Jaynes–Cummings–Hubbard model on the body-centred cubic lattice at filling 1/2

Each site of the infinite body-centred cubic lattice holds any number of photons a, and one two-level atom with lowering operator σ, so that n = a†a + σ†σ counts excitations. A site has 8 neighbours.
H = −Σ_⟨ij⟩ K_ij + Σ u_i, with K_ij = a_i†a_j + h.c. and u = −30σ†σ − 30(a†σ + σ†a).
Bound e, the lowest energy per site at mean density ⟨n⟩ = 1/2.

Bounds and percentage ranges are rounded outwards (lower ends down, upper ends up), and the tail's coefficients down. Gaps and other percentages come from the printed numbers.

Anderson's bound writes H as a sum of overlapping cluster Hamiltonians h, each at least its lowest level. A chemical potential handles the density: replacing u by v = u + 50n shifts e by 25. Each h conserves N = Σ n, so small N can be diagonalized (levels at or near the minimum are rounded down, to certified floors). For the tail of large N, h is bounded by a sum of one-site floors, since ±K_ij ≤ n_i + n_j, and a tangent to the lower polariton, −15 − √(225 + 900n), gives u ≥ −10609/292 − (900/73)n.
A bond has h = −K₁₂ + (1/8)(v₁ + v₂). On |σ, σ⟩, |a, σ⟩, |a, a⟩, |aσ, 0⟩, |a², 0⟩ (symmetrized) it is [5, −(15/4)√2, 0, 0, 0; −(15/4)√2, 35/4, −(15/4)√2, −1, 0; 0, −(15/4)√2, 25/2, 0, −2; 0, −1, 0, 35/4, −(15/4)√2; 0, 0, −2, −(15/4)√2, 25/2]. For N = 0…2 the lowest levels are 0, −0.1192, 0.214. For whole n the floor is 3.7089n − 4.5416 ≥ 3n − 4.5416 on each end, so h ≥ 3N − 9.0832, which is at least −0.0832 from N = 3 on. So e ≥ −25 + 4 × (−0.1192) ≥ −25.477.

For the star of bonds around a site, let h be 0.48u + 23.6n at the centre, plus the mean of 0.52u + 25.3n − 4K over its 8 neighbours. For N = 0…8 the lowest levels are 0, −0.304, −0.45, −0.538, −0.584, −0.5937, −0.566, −0.494, −0.361, and none is below 0.008 from there to N = 19. For whole n the floor is 13.682n − 17.44 ≥ 1.8n − 17.44 on the centre and 1.8611n − 2.3616 ≥ 1.8n − 2.3616 on each of 8 tips, so h ≥ 1.8N − 36.3328, which is at least −0.3328 from N = 20 on. The stars add up to H with u replaced by u + 48.9n, so e ≥ −24.45 − 0.5937 ≥ −25.044.

Trial states bound e from above. The best Gutzwiller product of one-site states that was found has probabilities P(0), P(1), … ≈ 0.503, 0.494, 0.003, <0.001, … with |⟨a⟩| = 0.32 and |⟨σ⟩| = 0.43. From its unrounded amplitudes, on-site energy −24.132 and hopping −0.809 give e ≤ −24.941. Products of clusters of 2 sites, holding 1/8 of the bonds, give −24.944. Those of 4 sites, holding 1/4 of the bonds, give −24.947.

In the table, a cluster's bonds first have equal weights within a class, each with its share of its ends. Then each u, n and bond gets its own weight. The chemical potential is optimized for every entry. Sectors up to the listed N are certified one by one, on symmetric states, which hold the lowest level by Perron–Frobenius. An asterisk means that the tail's floor is reached, so a higher N could do better. Gaps from the reweighted bounds to −24.947 are relative to T = 0.815, the size of the hopping energy in the cluster product.
clusters | sites | N ≤ | states in the largest sector | e ≥ (equal) | e ≥ (reweighted) | gap | seconds
bonds | 2 | 18 | 37 | −25.477 | −25.477 | 65% | 0.1
pairs of adjacent bonds | 3 | 5 | 56 | −25.194 | −25.194 | 30% | 0.3
4-rings | 4, 4 | 6 | 99 | −25.186 | −25.186 | 29% | 0.5
stars | 9 | 19 | 60748 | −25.042* | −25.038 | 11% | 35

For the stars, leaving the weights of n or of u unoptimized gives −25.041 or −25.041. With all weights free, also making equivalent sites agree on every P(n) up to n = 4 adds nothing visible. At the reweighted optimum (−25.038) the 9-site cluster has N = 4 and 5 with weights 0.50 and 0.50, and P(n) ≈ 0.503, 0.494, 0.003, <0.001, … on a site of degree 8, against 0.503, 0.494, 0.003, <0.001, … in the cluster product. Thus −25.038 ≤ e ≤ −24.947, and the Gutzwiller bound is too high by 0.73% to 12% of T.

With the hopping scaled by s, using reweighted 4-rings:
s | e ≥ | Gutzwiller e ≤
1/4 | −24.474 | −24.415
1/2 | −24.694 | −24.573
3/4 | −24.931 | −24.748
5/4 | −25.460 | −25.153
3/2 | −25.753 | −25.389
2 | −26.402 | −25.935
As e is concave in s, the true hopping energy at s = 1 is at least (−26.402 + 24.947)/1 = −1.455 and at most (−24.947 + 24.474)/0.75 < −0.630.